Order of two Bloch levels at Γ in a simple cubic lattice with space group Pa3̄

A particle in the infinite continuum has H = −∇² + V, with

V = C₁ + 0.5 C₂
C₁ = cos(2x + y) − cos(2x − y) + cyclic
C₂ = cos(2x + 2y) + cos(2x − 2y) + cyclic

Lengths are in units of a/2π and energies of (2πħ/a)²/2m, for a cube of side a. Reciprocal vectors G = (h, j, l) have integer entries, and |G|² = h² + j² + l².

At Bloch vector k = (0, 0, 0), sector A is even under (x, y, z) → (−x, y + π, −z + π) and (x, −y + π, z + π), and odd under (−x + π, y + π, z). Sector B is even under (x, −y + π, z + π) and (x + π, y, −z + π), and odd under (−x + π, y + π, z). Bound their lowest levels, E_A and E_B, and Δ = E_B − E_A. “+ cyclic” adds the two images, under x → y → z → x, of all the terms before it in its sum.

Bounds are rounded outwards (lower ones down, upper ones up), and each term in a sum's upper bound is rounded up. Percentages and bounds on Δ come from the printed numbers.

Term by term V ≥ −(1×6 + 0.5×6) = −9, and subdividing the cell proves V ≥ v = −4.44.

Sector A has symmetrized waves of kinetic energy 1, 2, 2, …, of which ten are needed.

function | kinetic energy t | mean square
f₁ = cos x | 1 | 1/2
f₂ = sin x sin y | 2 | 1/4
f₃ = cos x cos 2y | 5 | 1/4
f₄ = cos x cos 2z | 5 | 1/4
f₅ = cos x sin 2y sin z | 6 | 1/8
f₆ = sin 2x sin 2z | 8 | 1/4
f₇ = cos x cos 2y cos 2z | 9 | 1/8
f₈ = sin 3x sin y | 10 | 1/4
f₉ = cos 3x cos 2y | 13 | 1/4
f₁₀ = cos 3x cos 2z | 13 | 1/4

C₁f₁ = −f₂ − 2 f₅ − f₆ − f₈
C₂f₁ = f₃ + f₄ + 2 f₇ + f₉ + f₁₀
Vf₁ = −f₂ + 0.5 f₃ + 0.5 f₄ − 2 f₅ − f₆ + f₇ − f₈ + 0.5 f₉ + 0.5 f₁₀

So f₁ has energy θ = 1, and squared couplings (after normalization) w₂ = 1²/2 = 0.5, w₃ = 0.5²/2 = 0.125, w₄ = 0.5²/2 = 0.125, w₅ = 2²/4 = 1, w₆ = 1²/2 = 0.5, w₇ = 1²/4 = 0.25, w₈ = 1²/2 = 0.5, w₉ = 0.5²/2 = 0.125 and w₁₀ = 0.5²/2 = 0.125. Orthogonal to f₁, H ≥ t + v ≥ 2 − 4.44 = −2.44. By the Schur complement, any E below −2.44 with Σ w/(t + v − E) ≤ θ − E is a lower bound. At E = −2.61 the sum is 0.5/0.17 + 0.25/3.17 + 1/4.17 + 0.5/6.17 + 0.25/7.17 + 0.5/8.17 + 0.25/11.17 ≤ 2.942 + 0.079 + 0.240 + 0.082 + 0.035 + 0.062 + 0.023 = 3.463, and θ − E = 3.61, so E_A ≥ −2.61. Temple's inequality gives nothing from f₁, since −2.44, the bound on the sector's second level, doesn't exceed θ. V averages 0.25 in f₂, so f₁ + u f₂ has energy (1 − u + 1.125 u²)/(1 + 0.5 u²), and u = 0.64 gives E_A ≤ 0.69.

Sector B starts at t = 1, 2, 3, …, of which eleven are needed.

function | t | mean square
g₁ = sin y | 1 | 1/2
g₂ = cos y sin z | 2 | 1/4
g₃ = sin 2x | 4 | 1/2
g₄ = cos 2x sin y | 5 | 1/4
g₅ = sin y cos 2z | 5 | 1/4
g₆ = sin x sin y sin 2z | 6 | 1/8
g₇ = sin 2x cos 2y | 8 | 1/4
g₈ = cos 2x sin y cos 2z | 9 | 1/8
g₉ = cos 3y sin z | 10 | 1/4
g₁₀ = cos 2x sin 3y | 13 | 1/4
g₁₁ = sin 3y cos 2z | 13 | 1/4

C₁g₁ = −g₂ − g₃ − 2 g₆ + g₇ + g₉
C₂g₁ = −g₄ − g₅ + 2 g₈ + g₁₀ + g₁₁
Vg₁ = −g₂ − g₃ − 0.5 g₄ − 0.5 g₅ − 2 g₆ + g₇ + g₈ + g₉ + 0.5 g₁₀ + 0.5 g₁₁

Here θ = 1, and w₂ = 1²/2 = 0.5, w₃ = 1² = 1, w₄ = 0.5²/2 = 0.125, w₅ = 0.5²/2 = 0.125, w₆ = 2²/4 = 1, w₇ = 1²/2 = 0.5, w₈ = 1²/4 = 0.25, w₉ = 1²/2 = 0.5, w₁₀ = 0.5²/2 = 0.125 and w₁₁ = 0.5²/2 = 0.125. E must stay below 2 − 4.44 = −2.44. At E = −2.63 the sum is 0.5/0.19 + 1/2.19 + 0.25/3.19 + 1/4.19 + 0.5/6.19 + 0.25/7.19 + 0.5/8.19 + 0.25/11.19 ≤ 2.632 + 0.457 + 0.079 + 0.239 + 0.081 + 0.035 + 0.062 + 0.023 = 3.608, and θ − E = 3.63, so E_B ≥ −2.63. Temple fails, as −2.44 ≤ θ. V averages −0.25 in g₂, so g₁ + u g₂ has energy (1 − u + 0.875 u²)/(1 + 0.5 u²), and u = 0.85 gives E_B ≤ 0.58.

So far −3.32 ≤ Δ ≤ 3.19, which leaves the order open. Now let P project on a sector's n functions of least kinetic energy, listed above or not. Ritz's upper bound ignores the rest. Schur's lower bound keeps the couplings to them, but lowers V to −4.44 among them. Aronszajn's lowers W = V + 4.44 ≥ 0 to WP(PWP)⁻¹PW, and also bounds the second level, which Temple's inequality needs.

sector | n | Ritz (upper) | Schur | Aronszajn | Temple | (upper − best lower)/splitting | time
A | 1 | 1.00 | −2.61 | −2.48 | no bound | 2502% | 4 ms
A | 3 | 0.69 | −1.79 | −1.51 | no bound | 1582% | 4 ms
A | 7 | 0.49 | −0.40 | −0.23 | −12.80 | 518% | 5 ms
A | 19 | 0.137 | 0.073 | 0.078 | −0.441 | 42% | 7 ms
A | 43 | 0.1015 | 0.0925 | 0.0930 | −0.0336 | 6.1% | 12 ms
A | 100 | 0.09452 | 0.09441 | 0.09441 | 0.09135 | 0.079% | 37 ms
A | 224 | 0.09442437 | 0.09442406 | 0.09442406 | 0.09440918 | 0.00022% | 0.2 s
B | 1 | 1.00 | −2.63 | −2.48 | no bound | 2502% | 4 ms
B | 3 | 0.51 | −1.22 | −0.93 | no bound | 1035% | 3 ms
B | 7 | 0.30 | −0.49 | −0.32 | −3.13 | 446% | 3 ms
B | 16 | 0.06 | −0.10 | −0.09 | −0.85 | 108% | 4 ms
B | 38 | −0.0392 | −0.0461 | −0.0458 | −0.1208 | 4.7% | 8 ms
B | 86 | −0.04438 | −0.04469 | −0.04468 | −0.05032 | 0.22% | 20 ms
B | 193 | −0.0446442 | −0.0446455 | −0.0446455 | −0.0446882 | 0.00093% | 76 ms

Hence −0.13906987 ≤ Δ ≤ −0.13906826, and B is lower. Among all the levels at this k (uncertified), E_A is shared by bands 5 to 7 and E_B is shared by bands 2 to 4.

First-order perturbation theory gives Δ = 0, missing the splitting. Second order gives 1 − 0.5/1 − 0.25/4 − 1/5 − 0.5/7 − 0.25/8 − 0.5/9 − 0.25/12 ≈ 0.058 for A, which is provably too low, by about 26% of |Δ|. For B it gives 1 − 0.5/1 − 1/3 − 0.25/4 − 1/5 − 0.5/7 − 0.25/8 − 0.5/9 − 0.25/12 ≈ −0.275, which is provably too low, by about 166% of |Δ|.

Against E_B ≈ −0.045, at n = 7 the Ritz value, 0.296, is 0.341 too high and the Schur bound, −0.488, is 0.443 too low. The omitted part of the state has mean kinetic energy 7.8 and mean potential −0.6 (uncertified), where the bound assumes −4.44. Giving every omitted function the least of their kinetic energies, 6, makes the Schur bound −0.860, which multiplies its error by 1.8. Using the floor −9 instead makes the Schur bound −3.487, which multiplies its error by 7.8.